A one-dimensional mixture of three Bose gases with contact repulsion

Spinless particles fill an infinite line, with ħ = 1, total density 1 and pair potentials λc δ(x − x′). We bound the ground-state energy per particle, E, at λ = 0.05, 0.2, 1 and 10.

Species | Density | Mass | c with A | c with B | c with C
A (boson) | 0.6 | 1 | 4 | 5 | 1
B (boson) | 0.3 | 2 | 5 | 4 | 3
C (boson) | 0.1 | 1 | 1 | 3 | 5

Bounds on E and e(γ) are rounded outwards (lower ones down, upper ones up). Gaps come from the printed numbers.

A Lieb–Liniger gas of density n, inverse mass μ and coupling g has the energy density μn³e(γ)/2, with γ = g/(μn). Here e rises from γ at weak coupling to π²/3, and is enclosed from its integral equation, at the unrounded γ. The lowest state of any symmetry is bosonic, so this is a lower bound for any set of species that share μ and g. Split H into such pieces, where the μ's of those that hold a species add to at most its 1/mass, and the g's of those that hold a pair to at most its λc. The pieces' energies add to a lower bound.

λ | Piece | n | μ | g | γ | e(γ) ≥ | Energy
0.05 | ABC | 1 | 0.14 | 0.05 | 0.357 | 0.2747 | 0.01923
0.05 | AB | 0.9 | 0.36 | 0.15 | 0.463 | 0.3430 | 0.04501
0.05 | C | 0.1 | 0.86 | 0.2 | 2.33 | 1.158 | 0.00050
So E ≥ 0.0647. Unused coupling: AB 0.05, BC 0.1.
0.2 | ABC | 1 | 0.14 | 0.2 | 1.43 | 0.8327 | 0.05829
0.2 | AB | 0.9 | 0.36 | 0.574 | 1.77 | 0.9681 | 0.12703
0.2 | A | 0.6 | 0.5 | 0.026 | 0.0867 | 0.07632 | 0.00412
0.2 | C | 0.1 | 0.86 | 0.8 | 9.30 | 2.258 | 0.00097
So E ≥ 0.1904. Unused coupling: AB 0.226, BB 0.026, BC 0.4.
1 | ABC | 1 | 0.2 | 1 | 5.00 | 1.7688 | 0.1769
1 | AB | 0.9 | 0.298 | 2 | 7.46 | 2.0920 | 0.2272
1 | A | 0.6 | 0.502 | 1 | 3.32 | 1.4327 | 0.0777
1 | B | 0.3 | 0.002 | 1 | 1670 | 3.2819 | 0.0001
1 | C | 0.1 | 0.8 | 4 | 50.0 | 3.0421 | 0.0012
So E ≥ 0.483. Unused coupling: AB 2, BC 2.
10 | ABC | 1 | 0.48 | 10 | 20.8 | 2.743 | 0.6583
10 | AB | 0.9 | 0.02 | 2.6 | 144 | 3.200 | 0.0233
10 | A | 0.6 | 0.5 | 27.4 | 91.3 | 3.150 | 0.1701
10 | C | 0.1 | 0.52 | 40 | 769 | 3.272 | 0.0009
So E ≥ 0.852. Unused coupling: AB 37.4, BB 27.4, BC 20.

From above, a group of species shares one Lieb–Liniger wavefunction, with μ averaged over its particles and g over its pairs. Groups that overlap are independent, and add the mean field λc n n′ for each two of their species. Separate domains divide the line; n is then the density inside one, and its energy is weighted by its share.

λ | Group | Domain (share) | n | μ | g | γ | e(γ) ≤ | Energy
0.05 | A | 1 (0.68) | 15/17 | 1 | 0.2 | 0.227 | 0.1842 | 0.04302
0.05 | C | 1 (0.68) | 5/34 | 1 | 0.25 | 1.70 | 0.9412 | 0.00102
0.05 | B | 2 (0.32) | 15/16 | 0.5 | 0.2 | 0.427 | 0.3201 | 0.02110
Mean field adds 0.00441, so E ≤ 0.0696.
0.2 | A | 1 (0.69) | 20/23 | 1 | 0.8 | 0.920 | 0.5994 | 0.13597
0.2 | C | 1 (0.69) | 10/69 | 1 | 1 | 6.90 | 2.032 | 0.00213
0.2 | B | 2 (0.31) | 30/31 | 0.5 | 0.8 | 1.65 | 0.9233 | 0.06485
Mean field adds 0.01739, so E ≤ 0.2204.
1 | A | 1 (0.71) | 60/71 | 1 | 4 | 4.73 | 1.724 | 0.3694
1 | C | 1 (0.71) | 10/71 | 1 | 5 | 35.5 | 2.950 | 0.0029
1 | B | 2 (0.29) | 30/29 | 0.5 | 4 | 7.73 | 2.121 | 0.1702
Mean field adds 0.0845, so E ≤ 0.627.
10 | AC | 1 (0.74) | 35/37 | 1 | 230/7 | 34.7 | 2.9427 | 0.9216
10 | B | 2 (0.26) | 15/13 | 0.5 | 40 | 69.3 | 3.1082 | 0.3104
So E ≤ 1.232.

Method | λ = 0.05 | λ = 0.2 | λ = 1 | λ = 10
E ≥, pieces of one species (0.02 s per λ) | 0.0339 | 0.0990 | 0.237 | 0.358
E ≥, pieces of up to two species (0.05 s) | 0.0609 | 0.1814 | 0.478 | 0.812
E ≥, pieces of up to three species (0.06 s) | 0.0647 | 0.1904 | 0.483 | 0.852
E ≤, all independent | 0.0865 | 0.3091 | 1.288 | 10.859
E ≤, one group | 0.0801 | 0.2568 | 0.727 | 1.286
E ≤, all apart | 0.0821 | 0.2603 | 0.721 | 1.253
E ≤, best grouping | 0.0696 | 0.2204 | 0.627 | 1.232
best gap/upper bound | 7.0% | 14% | 23% | 31%